Density-matrix conditions for an 11-site piece of the triangular lattice in the extended Hubbard model

The sites, with one orbital each, lie on a triangular grid:

   1
 2   3
   4       5   6
 7   8   9  10
  11

The 16 nearest-neighbour bonds are 1–2–3–4, 5–6, 7–8–9–10, 1–3, 2–4, 4–7, 4–8, 5–9, 5–10, 6–10, 7–11 and 8–11. The Hamiltonian is H = −t Σ hᵢⱼ + U Σ nᵢ↑nᵢ↓ + V Σ (nᵢ − 1)(nⱼ − 1), where hᵢⱼ = Σσ (c†ᵢσ cⱼσ + h.c.) hops along a bond. Here t = −1, U = 3 and V = 0.5 on the bonds, so energies are in units of |t|.

We bound E₀, the lowest energy of this finite lattice model with 13 electrons and any spin, by minimizing ⟨H⟩ under conditions that every two-electron density matrix obeys. The dual solutions are verified in interval arithmetic.

Bounds are rounded outwards (lower ones down, upper ones up). Gaps, gains and their percentages come from the printed numbers.

The one-electron levels are −2.149, −1.739, −1 (four times), 0, 0.200, 2, 2.583 and 3.105, so 13 free electrons leave an open shell, with one in the orbital at 0. The best determinant found gives E₀ ≤ −5.204 and a Lanczos vector of spin 1/2 over 152,460 determinants gives E₀ ≤ −5.980, a correlation energy of 0.776.

Averaged over spin rotations and the four permutations of the sites that preserve H, the one- and two-electron density matrices have 2023 distinct entries, which fix ⟨H⟩ and are tied by ⟨Σnᵢ⟩ = 13 and ⟨c†c(Σnᵢ − 13)⟩ = 0. Condition D asks for ⟨A†A⟩ ≥ 0 for every combination A of products cc, which gives blocks of 66 singlet and 55 triplet pairs. Alone, it lets all 78 electron pairs take the ground state of two electrons with the one-body terms divided by 12, after the products of charges are expanded. That energy is at least −0.5578 for a singlet and −0.5575 for a triplet, so E₀ ≥ 8 + 78×(−0.5578) = −35.5084. This puts 7.49 electrons in one orbital.

Q does the same for c†c†, and G for c†c less a constant, with 121 charge and 121 spin operators. T1 and T2 ask for ⟨A†A + AA†⟩ ≥ 0 with A made of ccc or of c†cc, in which three-electron terms cancel. Here their terms lie on at most two sites or on one of the 21 connected triples. Symmetry splits the blocks further.

conditions | largest block | seconds | E₀ ≥ | gap/correlation energy
DQ | 47 | 5.1 | −7.575 | 206%
DG | 83 | 7.1 | −6.597 | 80%
DQG | 83 | 8.4 | −6.368 | 50%
DQG + T1 | 102 | 10 | −6.254 | 35%
DQG + T2 terms within a bond | 83 | 10 | −6.365 | 50%
DQG + T2 terms on any two sites | 231 | 13 | −6.292 | 40%
DQG + T1 + T2 | 315 | 27 | −6.142 | 21%
DQG at Sᶻ = ½, without the spin average | 165 | 110 | −6.304 | 42%

The optima found violate the missing conditions by these lowest eigenvalues, for A with a unit vector of coefficients over distinct products of spin orbitals.

optimum | Q (singlet, triplet) | G (charge, spin) | T1 (spin ½, 3/2) | T2 (spin ½, 3/2)
D | −5.3, −5.3 | −34, −41 | −5.0, −2.7 | −24, −24
DQ | imposed | −0.48, −0.13 | −0.16, −0.070 | −0.41, −0.18
DG | −0.11, −0.032 | imposed | −0.087, −0.018 | −0.096, −0.020
DQG | imposed | imposed | −0.014, −0.010 | −0.019, −0.019
DQG + T1 | imposed | imposed | imposed | −0.013, −0.015

A most violated T2 operator at the DQG optimum has 12%, 74% and 14% of its weight on one, two and three sites. Of the 0.226 that T1 and T2 gain together, T1 alone brings 50% and T2 within bonds 1%. Taking one block out of DQG lowers its unrounded bound by 0.865 for G's charge block, 0.323 for G's spin block, 0.157 for Q's singlets, 0.095 for D's singlets and 0.025 for Q's triplets, and by under 0.001 for D's triplets. Some of the uncertified optimal moments compare with the symmetry-averaged trial state's as follows.

moment | DQ | DQG | all five | trial state
⟨n₁⟩ | 1.143 | 1.127 | 1.132 | 1.176
⟨n₂⟩ | 1.289 | 1.312 | 1.322 | 1.339
⟨n₄⟩ | 1.078 | 1.078 | 1.079 | 1.118
⟨n₅⟩ | 1.279 | 1.311 | 1.318 | 1.317
⟨n₆⟩ | 1.110 | 1.081 | 1.077 | 1.043
⟨n₁↑n₁↓⟩ | 0.186 | 0.195 | 0.213 | 0.249
⟨n₂↑n₂↓⟩ | 0.316 | 0.369 | 0.387 | 0.406
⟨n₄↑n₄↓⟩ | 0.153 | 0.187 | 0.206 | 0.234
⟨n₅↑n₅↓⟩ | 0.308 | 0.370 | 0.385 | 0.389
⟨n₆↑n₆↓⟩ | 0.164 | 0.175 | 0.188 | 0.177
⟨h₁₂⟩ | −0.937 | −0.938 | −0.943 | −0.970
⟨h₂₃⟩ | −1.153 | −1.257 | −1.262 | −1.274
⟨h₂₄⟩ | −0.749 | −0.766 | −0.783 | −0.782
⟨h₄₇⟩ | −0.804 | −0.803 | −0.840 | −0.828
⟨h₄₈⟩ | −0.615 | −0.647 | −0.641 | −0.608
⟨S₁·S₂⟩ | −0.217 | −0.152 | −0.132 | −0.131
⟨S₂·S₃⟩ | −0.308 | −0.233 | −0.216 | −0.204
⟨S₂·S₄⟩ | −0.148 | −0.102 | −0.089 | −0.084
⟨S₄·S₇⟩ | −0.198 | −0.128 | −0.136 | −0.129
natural occupation 6 | 1.853 | 1.864 | 1.878 | 1.902
natural occupation 7 | 0.862 | 0.837 | 0.862 | 1.003
natural occupation 8 | 0.532 | 0.466 | 0.382 | 0.167

As the electron number N varies, the first three rungs give these lower bounds.

N | best determinant | trial spin | E₀ ≤ | DQ | DG | DQG | last gap/correlation energy
9 | −9.228 | 3/2 | −9.855 | −12.145 | −10.406 | −10.305 | 72%
10 | −8.880 | 1 | −9.597 | −11.964 | −10.248 | −10.082 | 68%
11 | −7.950 | 1/2 | −8.766 | −11.152 | −9.571 | −9.333 | 69%
12 | −6.808 | 0 | −7.735 | −9.625 | −8.336 | −8.123 | 42%
13 | −5.204 | 1/2 | −5.980 | −7.575 | −6.597 | −6.368 | 50%
14 | −3.255 | 1 | −3.812 | −5.072 | −4.372 | −4.070 | 46%
15 | −0.422 | 1/2 | −0.929 | −1.894 | −1.552 | −1.097 | 33%